Choosing moments to bound the energy of a nine-site piece of the triangular lattice in the Hubbard model

The sites, with one orbital each, lie on a triangular grid:

 1   2       3
   4   5   6   7
         8   9

The 14 nearest-neighbour bonds are 1–2, 4–5–6–7, 8–9, 1–4, 2–4, 2–5, 3–6, 3–7, 5–8, 6–8, 6–9 and 7–9. The Hamiltonian is H = −t Σ hᵢⱼ + U Σ nᵢ↑nᵢ↓, where hᵢⱼ = Σσ (c†ᵢσ cⱼσ + h.c.) hops along a bond. Here t = 1 and U = 4, so energies are in units of t.

E₀ is the lowest energy of this finite lattice model with eight electrons. Which of 11 families of constraints raise a lower bound on it most cheaply?

Bounds are rounded outwards (lower ones down, upper ones up). Unless stated otherwise, gaps and percentages come from the printed numbers.

The one-electron levels are −3.368, −2.404, −0.855, −0.092, 0.706, 1, 1.376, 1.557 and 2.079, so eight free electrons close a shell below a gap of 0.798, at a total of −13.44. With the interaction, the best determinant found, which breaks spin symmetry with |n↑ − n↓| up to 0.81, gives E₀ ≤ −6.944, and a Lanczos vector of spin 0 over 15,876 determinants gives E₀ ≤ −8.056. Their difference, 1.112, serves as the correlation energy.

A ground state makes the matrix ⟨A†B⟩ positive semidefinite for A, B in any list of operators, and has ⟨A†(Σnᵢ − 8)⟩ = 0, so the least ⟨H⟩ under these conditions is a lower bound. The first list has 1, cᵢσ, nᵢ, nᵢ↑nᵢ↓, cᵢ↑cᵢ↓, the spins Sᵢ and their adjoints. Averaging over spin rotations and the symmetry (2↔4) leaves 218 unknown moments, and the bound is −13.362. No state has the optimal moments found. They make site 8 empty, single and double with probabilities p₀ = 0.000, p₁ = 1.000 and p₂ = 0.000, for which Cauchy–Schwarz limits √(⟨h₅₈⟩² + ⟨h₆₈⟩² + ⟨h₈₉⟩²) to √(8p₁)(√p₀ + √p₂) = 0.00, yet they have √(0.920² + 0.834² + 1.198²) = 1.73.

At site 2 the equations of motion are
  [c₂↑, H] = −c₁↑ − c₄↑ − c₅↑ + 4n₂↓c₂↑,
  [n₂↓c₂↑, H] = 4n₂↓c₂↑ − (n₂↓c₁↑ − S⁻₂c₁↓ + c†₁↓c₂↑c₂↓) − (n₂↓c₄↑ − S⁻₂c₄↓ + c†₄↓c₂↑c₂↓) − (n₂↓c₅↑ − S⁻₂c₅↓ + c†₅↓c₂↑c₂↓).
They suggest some of these 11 candidates, each taken together with adjoints, spin-rotated images and i ↔ j:
- Hubbard operators: nᵢ↓cᵢ↑ on the 9 sites
- spin-flip hops: c†ᵢ↑cⱼ↓ on the 14 bonds
- triplet pairs: cᵢ↑cⱼ↑ on the 14 bonds
- spin-dressed electrons: Sᶻᵢcⱼ↑ + S⁻ᵢcⱼ↓ on the 14 bonds
- pair-dressed holes: c†ⱼ↓cᵢ↑cᵢ↓ on the 14 bonds
- electron triples: cᵢ↑cᵢ↓cⱼ↑ on the 14 bonds
- assisted hops: Σσ (nᵢ,−σ − ½)c†ᵢσ cⱼσ on the 14 bonds
- distant spin dressings: Sᶻᵢcₖ↑ + S⁻ᵢcₖ↓ on the 11 pairs i, k two bonds apart
- distant charge dressings: nᵢcₖ↑ on the 11 pairs i, k two bonds apart
- two-site density matrices: ρ ⪰ 0 on the 14 bonds
- three-site density matrices: ρ ⪰ 0 on the 21 connected triples

Each round tries every candidate left. The table gives the share of the remaining gap that it closes, and in brackets the moments that it adds. Of those that close at least 2% and a third of the round's largest share, the best per added moment is kept. A row ends when its family is kept. We stop after six rounds. Figures for sets whose bounds aren't printed use unrounded values.

candidate | round 1 | round 2 | round 3 | round 4 | round 5 | round 6
Hubbard operators | 77% (86) | 70% (51)
spin-flip hops | 1% (227) | 10% (204) | 2% (204) | 2% (164) | 0% (144) | 0.2% (88)
triplet pairs | 0% (60) | 7% (60) | 0% (60) | 0% (60) | 0% (60) | 0.1% (32)
spin-dressed electrons | 0% (408) | 23% (373) | 54% (486)
pair-dressed holes | 35% (370) | 10% (347) | 5% (490) | 14% (763) | 17% (953)
electron triples | 0% (348) | 1% (324) | 0% (324) | 1% (296) | <0.1% (296) | 8% (132)
assisted hops | 45% (866) | 23% (831) | 2% (822) | 0.2% (792) | 0.1% (792) | 1% (682)
distant spin dressings | 0% (278) | 11% (278) | 16% (357) | 39% (620)
distant charge dressings | 7% (274) | 5% (274) | 6% (353) | 7% (676) | 3% (760) | 6% (1021)
two-site density matrices | 32% (35)
three-site density matrices | 64% (1234) | 47% (1199) | 28% (1172) | 19% (962) | 10% (914) | 22% (704)

round | added | moments | largest block | seconds for the kept set | E₀ ≥ | gap/correlation energy
1 | two-site density matrices | 253 | 16 | 0.09 | −11.681 | 326%
2 | Hubbard operators | 304 | 16 | 0.8 | −9.144 | 98%
3 | spin-dressed electrons | 790 | 39 | 0.4 | −8.558 | 45%
4 | distant spin dressings | 1410 | 57 | 1.4 | −8.361 | 27%
5 | pair-dressed holes | 2363 | 80 | 4.6 | −8.310 | 23%
6 | electron triples | 2495 | 80 | 5.5 | −8.290 | 21%

The spin-dressed electrons work together with the two-site density matrices: they raise the bound by under 0.001 in round 1, but by 0.821 in round 2. Once the Hubbard operators are in, the gain from three-site density matrices falls from 1.705 to 0.308. Leaving one family out of the final set multiplies its gap by 1.00 (two-site density matrices), 5.3 (Hubbard operators), 2.6 (spin-dressed electrons), 1.65 (distant spin dressings), 1.31 (pair-dressed holes) and 1.09 (electron triples).

Here are some uncertified moments of the optima found, beside the symmetry-averaged trial state's. Some spin correlations are left out.

moment | round 1 | round 2 | round 6 | trial state
⟨n₁⟩ | 0.895 | 0.951 | 0.964 | 0.987
⟨n₂⟩ | 0.779 | 0.807 | 0.816 | 0.781
⟨n₃⟩ | 0.957 | 0.955 | 0.935 | 0.935
⟨n₅⟩ | 0.942 | 0.880 | 0.924 | 0.938
⟨n₆⟩ | 0.809 | 0.823 | 0.787 | 0.792
⟨n₁↑n₁↓⟩ | 0.033 | 0.068 | 0.074 | 0.085
⟨n₂↑n₂↓⟩ | 0.030 | 0.059 | 0.065 | 0.063
⟨n₃↑n₃↓⟩ | 0.050 | 0.067 | 0.080 | 0.087
⟨n₅↑n₅↓⟩ | 0.033 | 0.073 | 0.115 | 0.136
⟨n₆↑n₆↓⟩ | 0.031 | 0.075 | 0.084 | 0.094
⟨h₁₂⟩ | 0.971 | 0.845 | 0.771 | 0.692
⟨h₂₄⟩ | 1.064 | 1.071 | 1.085 | 1.318
⟨h₂₅⟩ | 0.884 | 0.782 | 0.716 | 0.703
⟨h₃₆⟩ | 0.950 | 0.854 | 0.781 | 0.745
⟨h₃₇⟩ | 1.080 | 1.011 | 1.091 | 1.180
⟨S₁·S₂⟩ | – | – | −0.183 | −0.086
⟨S₂·S₄⟩ | – | – | −0.249 | −0.351
⟨S₂·S₅⟩ | – | – | −0.105 | −0.064
⟨S₃·S₆⟩ | – | – | −0.116 | −0.083

The mean occupations per one-electron orbital, each rounded on its own, are:

level | round 1 | round 2 | round 6 | trial state
−3.368 | 1.989 | 1.961 | 1.903 | 1.905
−2.404 | 1.989 | 1.914 | 1.856 | 1.850
−0.855 | 1.969 | 1.706 | 1.733 | 1.756
−0.092 | 1.725 | 1.255 | 1.438 | 1.505
0.706 | 0.025 | 0.537 | 0.386 | 0.429
1.000 | 0.247 | 0.272 | 0.273 | 0.121
1.376 | 0.012 | 0.201 | 0.168 | 0.196
1.557 | 0.036 | 0.133 | 0.142 | 0.137
2.079 | 0.008 | 0.019 | 0.100 | 0.101

With the multipliers checked in interval arithmetic, the families kept give −8.290 ≤ E₀ ≤ −8.056. For other values of U, here is the bracket with the first list and Hubbard operators, and the share of it that one more family closes.

U | −8 | −2 | 1 | 2 | 8 | 16
E₀ ≤ | −36.187 | −17.709 | −11.701 | −10.225 | −5.993 | −4.615
E₀ ≥ | −37.366 | −18.092 | −11.854 | −10.740 | −7.613 | −6.072
spin-flip hops | 0% | 0% | 0% | 0% | 0% | 0%
triplet pairs | 0% | 0% | 0% | 0% | 0% | 0%
spin-dressed electrons | 15% | 38% | 65% | 64% | 56% | 56%
pair-dressed holes | 16% | 16% | 10% | 5% | 5% | 5%
electron triples | 0% | 0% | 0% | 0% | 0% | 0%
assisted hops | 16% | 0.2% | 0.3% | 2% | 11% | 17%
distant spin dressings | 3% | 18% | 30% | 21% | 23% | 29%
distant charge dressings | 5% | 14% | 12% | 7% | 7% | 10%
two-site density matrices | 6% | 0.5% | 0.1% | 5% | 13% | 20%
three-site density matrices | 41% | 31% | 27% | 34% | 42% | 50%